Testing the textbook uncertainty estimate for a three-term power-law potential in two dimensions

(a) A particle in two dimensions has H = −∇² + V with V = 2r³ + r²/2 − 1/r (ħ²/2m = 1). E₀ is its lowest energy with angular momentum ℓ = 2. The kinetic energy here is at least 9/⟨r²⟩. Let C be the minimum over s > 0 of F = 9/s² + V(s). Prove or refute the claim E₀ ≥ C.
(b) As in (a), with V = 2r³ + r²/2 − 6/r.
(c) As in (a), with V = 2r³ + r²/2 − 10/r.

Bounds, including those on C, are rounded outwards (lower ones down, upper ones up). Gaps and percentages come from the rounded numbers as printed.

(a) Writing ψ = r²e^(2iθ)f(r) makes f a radial function in 6 dimensions, with ∇²f = f″ + 5f′/r and weight r⁵.

Jensen's inequality would settle it if V were convex in r², but −1/r is concave in it. Here F = 2s³ + s²/2 − 1/s + 9/s², and
  s²(F − 383/40) = 2s⁵ + s⁴/2 − 383s²/40 − s + 9 = (s − 6/5)²(2s³ + 53s²/10 + 246s/25 + 8951/1500) + (53/120)(s − 24/25)² ≥ 0
while F(6/5) = 432/125 + 18/25 − 5/6 + 25/4 = 14389/1500 < 9.593. So C is at most that, and at least 383/40 = 9.575.

For real W(r), integrating ‖f′ + Wf‖² by parts gives H = A†A + U, with A = d/dr + W and U = V + div W − W², where div W = W′ + 5W/r (it is enough to treat f that vanish near r = 0). As A†A ≥ 0, E₀ ≥ inf U, and a number lies under U if the difference can be written with no negative term. With W = kr + b + a/r, U = 2r³ + (1/2 − k²)r² − 2bkr − 2ak − b² + 6k + (−2ab + 5b − 1)/r + (4a − a²)/r², and inf U is largest near a = 0.416, b = −0.929 and k = 2.63. For W = 51r/20 − 17/20 + 2/(5r),
  div W = 153/10 − 17/(4r) + 8/(5r²) and W² = 2601r²/400 − 867r/200 + 221/80 − 17/(25r) + 4/(25r²)
  U = 2r³ − 2401r²/400 + 867r/200 + 1003/80 − 457/(100r) + 36/(25r²)
  r²(U − 243/25) = 2r⁵ − 2401r⁴/400 + 867r³/200 + 1127r²/400 − 457r/100 + 36/25 = (r − 3/4)²[2r(r − 4/3)² + (1573/675)(r − 126/121)² + 4/121] + r⁴/2160 + r³/300 ≥ 0
so E₀ ≥ 243/25 = 9.72. That exceeds C, so the claim is true here.

Upper bound. The mean energy of any trial state is at least E₀. The state f = e^(−a²r²/2) has ⟨rⁿ⁺²⟩/⟨rⁿ⟩ = (n + 6)/(2a²) and ⟨r⟩ = 15√π/(16a), and kinetic energy 3a². So ⟨H⟩ = 3a² + 105√π/(16a³) + 3/(2a²) − 3√π·a/8, which has a minimum near a = 1.48, and a = 22/15 gives E₀ ≤ 484/75 + 354375√π/170368 + 675/968 − 11√π/20 < 9.863.

So 9.720 ≤ E₀ ≤ 9.863, a gap of 2.2% of the kinetic energy (6.55). Numerically (uncertified) E₀ ≈ 9.8520. On the same scale the lower bound misses it by 2.0%, and the upper by 0.17%. C ≈ 9.5925 lies below the numerical E₀ by 4.0% of that scale.

(b) Jensen's inequality would settle it if V were convex in r², but −6/r is concave in it. Here F = 2s³ + s²/2 − 6/s + 9/s², and
  s²(F − 83/16) = 2s⁵ + s⁴/2 − 83s²/16 − 6s + 9 = (s − 9/8)²(2s³ + 5s² + 279s/32 + 4221/1024) + (4075/1024)(s − 39/40)² ≥ 0
while F(7/6) = 343/108 + 49/72 − 36/7 + 324/49 = 56369/10584 < 5.326. So C is at most that, and at least 83/16 > 5.187.

The state f = e^(−a²r²/2) has ⟨rⁿ⁺²⟩/⟨rⁿ⟩ = (n + 6)/(2a²) and ⟨r⟩ = 15√π/(16a), and kinetic energy 3a². So ⟨H⟩ = 3a² + 105√π/(16a³) + 3/(2a²) − 9√π·a/4, which has a minimum near a = 1.62, and a = 5/3 gives E₀ ≤ 25/3 + 567√π/400 + 27/50 − 15√π/4 < 4.740. That is less than C, so the claim is false.

A valid lower bound. With W = br + a/r, U = 2r³ + (1/2 − b²)r² + 6b − 2ab − 6/r + (4a − a²)/r², and inf U is largest near a = 0.391 and b = 2.28. For W = 34r/15 + 2/(5r),
  div W = 68/5 + 8/(5r²) and W² = 1156r²/225 + 136/75 + 4/(25r²)
  U = 2r³ − 2087r²/450 + 884/75 − 6/r + 36/(25r²)
  r²(U − 8489/1875) = 2r⁵ − 2087r⁴/450 + 4537r²/625 − 6r + 36/25 = (r − 3/5)²[2r(r − 5/4)² + (1243/450)(r − 6/5)² + 99r/1000 + 1/1250] + 243/31250 ≥ 0
so E₀ ≥ 8489/1875 > 4.527.

So 4.527 ≤ E₀ ≤ 4.740, a gap of 2.7% of the kinetic energy (7.97). Numerically (uncertified) E₀ ≈ 4.6786. On the same scale the lower bound misses it by 1.9%, and the upper by 0.77%. C ≈ 5.2500 lies above the numerical E₀ by 7.2% of that scale.

(c) Jensen's inequality would settle it if V were convex in r², but −10/r is concave in it. Here F = 2s³ + s²/2 − 10/s + 9/s², and
  s²(F − 22/15) = 2s⁵ + s⁴/2 − 22s²/15 − 10s + 9 = (s − 1)²(2s³ + 9s²/2 + 7s + 3/2) + (98/15)(s − 15/14)² ≥ 0
while F(1) = 2 + 1/2 − 10 + 9 = 3/2 = 1.5. So C is at most that, and at least 22/15 > 1.46.

The state f = e^(−a²r²/2) has ⟨rⁿ⁺²⟩/⟨rⁿ⟩ = (n + 6)/(2a²) and ⟨r⟩ = 15√π/(16a), and kinetic energy 3a². So ⟨H⟩ = 3a² + 105√π/(16a³) + 3/(2a²) − 15√π·a/4, which has a minimum near a = 1.78, and a = 5/3 gives E₀ ≤ 25/3 + 567√π/400 + 27/50 − 25√π/4 < 0.31. That is less than C, so the claim is false.

A valid lower bound. With W = kr + b + a/r, U = 2r³ + (1/2 − k²)r² − 2bkr − 2ak − b² + 6k + (−2ab + 5b − 10)/r + (4a − a²)/r², and inf U is largest near a = 0.283, b = 1.00 and k = 1.87. For W = 7r/4 + 9/8 + 1/(4r),
  div W = 21/2 + 45/(8r) + 1/r² and W² = 49r²/16 + 63r/16 + 137/64 + 9/(16r) + 1/(16r²)
  U = 2r³ − 41r²/16 − 63r/16 + 535/64 − 79/(16r) + 15/(16r²)
  r²(U + 9/64) = 2r⁵ − 41r⁴/16 − 63r³/16 + 17r²/2 − 79r/16 + 15/16 = (r − 1)²[(r − 1/2)²(2r + 51/16) + (1/4)(r − 3/4)²] ≥ 0
so E₀ ≥ −9/64 > −0.15.

So −0.15 ≤ E₀ ≤ 0.31, a gap of 4.7% of the kinetic energy (9.79). Numerically (uncertified) E₀ ≈ 0.022. On the same scale the lower bound misses it by 1.8%, and the upper by 2.9%. C ≈ 1.489 lies above the numerical E₀ by 15% of that scale.